Bounds from closed walks for the Hubbard model on the diamond-decorated square lattice at n = 1

Spin-½ electrons move on an infinite two-dimensional lattice with sites A, B, C, D and E in each cell. Each cell's bonds, with the far end's cell offset in brackets, are A–B, A–C, A–D, A–E, B–A(1,0), C–A(1,0), D–A(0,1), E–A(0,1). Coordination numbers are 8 for A, and 2 for B, C, D and E.

  H = −Σ_bonds t T_ij + Σ_sites U d_i,

with T_ij = Σ_σ (c†_iσ c_jσ + h.c.), n_i = n_i↑ + n_i↓ and d_i = n_i↑ n_i↓. Here t = 1 and U = 4. There is n = 1 electron per site, and e is the ground-state energy per site. What do closed walks prove about e and ⟨d⟩?

Bounds are rounded outwards (lower ones down, upper ones up). Gaps come from the printed bounds, as does the percentage after “at least”, which is rounded down.

The Langer–Mattis bound. The lattice is bipartite, with A on one side and B, C, D and E on the other, so averaging over particle–hole conjugation makes every ⟨n_iσ⟩ = ½. Then b_iσ = (2n_i,−σ − 1)c_iσ has {b, b†} = 1 and ⟨{c, b†}⟩ = 0, so c and b obey Pauli's principle as two orbitals would. Since d = (c†b + b†c)/4 + n_σ/2, H is quadratic in them apart from U/4 per site, and a level ε of the hopping matrix gives the block [[ε, 0.5], [0.5, 0]] for each spin. Filling the negative levels gives
  e ≥ 1 − avg √(ε² + 1),
where avg is the mean over that matrix's spectrum. The Fermi sea in a staggered magnetic field ±Δ has ⟨d_i⟩ = ¼ − m_i², m_i being its staggered shift of ⟨n_i↑⟩. With |U|m² ≥ 2Δm − Δ²/|U|,
  e ≤ 1 + Δ²/4 − avg √(ε² + Δ²).

At wave vector k the levels solve ε⁵ − (8 + 4 cos k₁ + 4 cos k₂)ε³ = 0. Let w count the walks of j steps to each site. Then Σw², averaged over the start, is M_2j = avg ε^2j.
  From A, by j:
    1: 1 on B(−1,0), C(−1,0), D(0,−1), E(0,−1), B, C, D, E. Σw² = 8.
    2: 8 on A; 2 on A(−1,0), A(0,−1), A(0,1), A(1,0). Σw² = 80.
    3: 10 on 8 sites; 2 on 24 sites. Σw² = 896.
    4: 80 on A; 32 on A(−1,0), A(0,−1), A(0,1), A(1,0); 8 on A(−1,−1), A(−1,1), A(1,−1), A(1,1); 4 on A(−2,0), A(0,−2), A(0,2), A(2,0). Σw² = 10816.
    5: 112 on 8 sites; 40 on 16 sites; 36 on 8 sites; 8 on 16 sites; 4 on 24 sites. Σw² = 137728.
    6: 896 on A; 456 on 4 sites; 192 on 4 sites; 96 on 4 sites; 24 on 8 sites; 8 on 4 sites. Σw² = 1823744.
  From B (and likewise C, D and E), by j:
    1: 1 on A, A(1,0). Σw² = 2.
    2: 2 on B, C; 1 on B(−1,0), C(−1,0), D(0,−1), E(0,−1), D, E, D(1,−1), E(1,−1), B(1,0), C(1,0), D(1,0), E(1,0). Σw² = 20.
    3: 10 on A, A(1,0); 2 on A(−1,0), A(0,−1), A(0,1), A(1,−1), A(1,1), A(2,0). Σw² = 224.
    4: 20 on B, C; 12 on 12 sites; 4 on 4 sites; 2 on 28 sites. Σw² = 2704.
    5: 112 on A, A(1,0); 40 on A(0,−1), A(0,1), A(1,−1), A(1,1); 36 on A(−1,0), A(2,0); 8 on A(−1,−1), A(−1,1), A(2,−1), A(2,1); 4 on A(−2,0), A(0,−2), A(0,2), A(1,−2), A(1,2), A(3,0). Σw² = 34432.
    6: 224 on B, C; 152 on 8 sites; 148 on 4 sites; 80 on 4 sites; 48 on 8 sites; 44 on 16 sites; 40 on 4 sites; 8 on 20 sites; 4 on 28 sites. Σw² = 455936.
So M_2 = (8 + 4 × 2)/5 = 3.2, M_4 = (80 + 4 × 20)/5 = 32, M_6 = (896 + 4 × 224)/5 = 358.4, M_8 = (10816 + 4 × 2704)/5 = 4326.4, M_10 = 55091.2 and M_12 = 729497.6.

In x = ε², the square root has negative even derivatives and positive odd ones. So Gauss's quadrature overestimates its mean, and Radau's, with an extra node at x = 0, underestimates it.
  One Gauss node, at M_2: e ≥ 1 − √(3.2 + 1) ≥ −1.0494.
  One Radau node, at M_4/M_2 = 10 with weight M_2²/M_4 = 0.32, and Δ = 1.7: 1 + 0.7225 − (0.68) × 1.7 − (0.32)√(10 + 2.89) gives e ≤ −0.5823.
More nodes are zeros of the orthogonal polynomials P_(j+1) = εP_j − a_j P_(j−1), with a_j = 3.2, 6.8, 30/17, 386/51, 1190/579, 39642/6755. Each sum is of weight × square root, and its bound is certified from unrounded values.
  Gauss, to M_6: 17x² − 200x + 96 = 0 at 0.50137 and 11.26334; 0.74924 × 1.22530 + 0.25076 × 3.50191 ≈ 1.79618, so e ≥ −0.7962.
  Radau, to M_8, Δ = 1.6: 3x² − 58x + 244 = 0 at 6.186564 and 13.146769; 0.632787 × 1.600000 + 0.233853 × 2.957459 + 0.133360 × 3.963177 ≈ 2.232599, so e ≤ −0.5925.
  Gauss, to M_10: 193x³ − 4128x² + 20364x − 2240 = 0 at 0.11255, 7.46796 and 13.80808; 0.66545 × 1.05477 + 0.23570 × 2.90998 + 0.09885 × 3.84813 ≈ 1.76817, so e ≥ −0.7682.
  Radau, to M_12, Δ = 1.6: 35x³ − 954x² + 7664x − 17112 = 0 at 3.72099, 9.10463 and 14.43153; 0.61777 × 1.60000 + 0.11979 × 2.50619 + 0.19395 × 3.41535 + 0.06849 × 4.12208 ≈ 2.23338, so e ≤ −0.5933.
Walks of 16 steps give −0.7649 ≤ e ≤ −0.5934, and of 24 or 32 steps give −0.7642 ≤ e ≤ −0.5934, in <0.1 s. By Radau's rule the lower formula is at most −0.7641.

Anderson's bound instead spreads one cell of H − μN over equivalent terms of an operator h on the sites A00 B00 C00 D00 E00 A01, numbered from 1, and takes its lowest level over all particle numbers. Sites are named by position, so B10 is site B of cell (1,0). The best weights, at μ = 2, round to
  h = −1.14(T_12 + T_13)/2 − 4.01(T_14 + T_15)/2 − 2.85(T_46 + T_56)/2 + 3.56 d_1 + 0.44 d_6 + 1.14(d_2 + d_3)/2 + 14.86(d_4 + d_5)/2 − 1.78 n_1 − 0.22 n_6 − 0.57(n_2 + n_3)/2 − 7.43(n_4 + n_5)/2.
With 0, 1, 2, … electrons the lowest levels are about 0.00, −6.24, −11.51, −13.46, −14.18, −14.72, −14.891, −14.72, −14.18, −13.46, −11.51, −6.24, 0.00. The proved minimum gives e ≥ [−14.8911 + 2 × 5]/5 ≥ −0.9783.
Below, U varies, and the best bounds' gap is relative to |upper bound|.
U | Langer–Mattis | cluster | upper bound | gap
1 | −0.9904 | −1.4120 | −0.9324 | 6.2%
2 | −0.9055 | −1.2468 | −0.7998 | 13%
4 | −0.7642 | −0.9783 | −0.5934 | 29%
8 | −0.5646 | −0.6338 | −0.3635 | 55%
16 | −0.3527 | −0.3460 | −0.1948 | 78%
The cluster is better at U = 16. At large U the two formulas tend to −6.4/|U| and −3.2/|U|.

At U = 4, a Hartree–Fock state (local spins up to 0.43, a net spin of 0.30 per site) improves the upper bound to −0.6158, so at least 13% of the gap between the two 32-step bounds lies on the upper side. Thus −0.7642 ≤ e ≤ −0.6158. The lower bound comes from walks of 32 steps, by a separate certificate that is not shown. Since e is concave in U with slope ⟨d⟩, the chord to U = 16 gives ⟨d⟩ ≥ (−0.3460 + 0.6158)/12 ≥ 0.022, and that to U = 0 gives ⟨d⟩ ≤ (−0.6158 + 1.1124)/4 ≤ 0.125. The bound −1.1124 at U = 0 is from the same Gauss rule. Uncertified, the lower formula's slope is 0.063, and the best trial state has 0.089.